The one-dimensional soft-Coulomb model of [H–Be–H]²⁺

Four electrons on a continuous line repel by w(r) = 1/√(r² + 1), in atomic units. Fixed nuclei of charges 1, 4 and 1 at x = −1.5, 0 and 1.5 attract each with v(x) = −1/√((x + 1.5)² + 1) − 4/√(x² + 1) − 1/√((x − 1.5)² + 1). E is the lowest singlet, and E′ the lowest triplet. Nuclear repulsion is not included.

Bounds, including those on v and orbital energies, are rounded outwards (lower ones down, upper ones up). Gaps come from the printed numbers.

Cutting the line at ±10 with Neumann conditions can only lower E, and v ≥ −0.602 outside. With one, two, three or four electrons out there, their repulsion dropped and the rest bounded as below, the energy is at least −9.999 − 0.602 = −10.601, −7.954 − 2 × 0.602 = −9.158, −4.375 − 3 × 0.602 = −6.181 or −4 × 0.602 = −2.408. So a lower bound for |x| < 10 holds on the whole line, up to −10.601.

At the nuclei, v(0) = −1/√3.25 − 4 − 1/√3.25 = −5.109 and v(1.5) = −1/√10 − 4/√3.25 − 1 = −3.535. Inside the cuts, orbitals 1 to 6 have energies of at least −4.375, −3.229, −2.453, −1.822, −1.383, −1.079. Dropping w gives E ≥ −2 × 4.375 − 2 × 3.229 = −15.208.

A preliminary trial state gives E ≤ −11.46. Bazley's inequality w ≥ P[P(w + c)⁻¹P]⁻¹P − c holds for any projection P and shift c > 0. If P keeps the orbital products with energy under the cutoff −11.46 + 6c, all others stay at or above −11.46, and a finite matrix gives the bound. Projected singly, the pairs in the orbitals (1,1,2,2), even or odd under exchange, would trade means for harmonic means:
pair | number | ⟨w⟩ | 1/⟨1/(w + 0.1)⟩ − 0.1
(1,1) even | 1 | 0.808 | 0.768
(1,2) odd | 3 | 0.666 − 0.096 ≈ 0.570 | 0.531
(1,2) even | 1 | 0.666 + 0.096 ≈ 0.762 | 0.710
(2,2) even | 1 | 0.632 | 0.541
First order is about −15.208 + 0.808 + 3 × 0.570 + 0.762 + 0.632 ≈ −11.296. The cutoff −10.86 keeps 60 singlets and gives −11.483. The best trial state's main configurations in the first eight orbitals have these uncertified weights.
orbitals | energy | in that matrix's lowest state | in the best trial state
(1,1,2,2) | −2 × 4.375 − 2 × 3.229 = −15.208 | 0.8755 | 0.8706
(1,1,2,4) | −2 × 4.375 − 3.229 − 1.822 = −13.801 | 0.0879 | 0.0903
(1,2,2,3) | −4.375 − 2 × 3.229 − 2.453 = −13.286 | 0.0225 | 0.0241
(1,1,3,3) | −2 × 4.375 − 2 × 2.453 = −13.656 | 0.0129 | 0.0132
(1,1,4,4) | −2 × 4.375 − 2 × 1.822 = −12.394 | 0.0005 | 0.0006
(1,1,2,6) | −2 × 4.375 − 3.229 − 1.079 = −13.058 | 0.0002 | 0.0002
(1,2,3,4) | −4.375 − 3.229 − 2.453 − 1.822 = −11.879 | 0.0002 | 0.0002
all others | – | 0.0003 | 0.0008

Rayleigh–Ritz with walls at ±10 gives upper bounds, and gaps are relative to w's effect, 3.74.
c | cutoff | Neumann states | lower | upper | gap | time
0.1 | −10.86 | 60 | −11.483 | −11.464 | 0.51% | 60 ms
0.3 | −9.66 | 155 | −11.4722 | −11.4653 | 0.18% | 90 ms
0.7 | −7.26 | 677 | −11.4676 | −11.4659 | 0.045% | 0.33 s
So −11.4676 ≤ E ≤ −11.4659. Removing electrons in turn (the least spin is lowest, by Lieb–Mattis) leaves [H–Be–H]³⁺ in [−9.99811, −9.99769], costing 1.46779 to 1.46991, then [H–Be–H]⁴⁺ in [−7.95386, −7.95384], costing 2.04383 to 2.04427, then [H–Be–H]⁵⁺ in [−4.37442, −4.37441], costing 3.57942 to 3.57945.

The same method encloses the other state.
state | bound without w (inside the cuts) | main orbitals and weight | lower | upper | minus E
lowest triplet | −14.432 | (1,1,2,3), 84% | −11.0613 | −11.0596 | [0.4046, 0.4080]

Moving the three nuclei gives:
spacings | nuclear repulsion | that plus E | E′ − E
0.5, 0.5 | 8w(0.5) + w(1) = 7.8625 | [−4.6714, −4.6692] | [0.5304, 0.5369]
1, 1 | 8w(1) + w(2) = 6.1041 | [−5.9670, −5.9650] | [0.5029, 0.5085]
1.5, 1.5 | 8w(1.5) + w(3) = 4.75383 | [−6.7138, −6.7120] | [0.4046, 0.4080]
2, 2 | 8w(2) + w(4) = 3.8202 | [−7.0340, −7.0313] | [0.2716, 0.2771]
3, 3 | 8w(3) + w(6) = 2.6942 | [−7.1698, −7.1643] | [0.0821, 0.0932]
The total falls at each step outwards.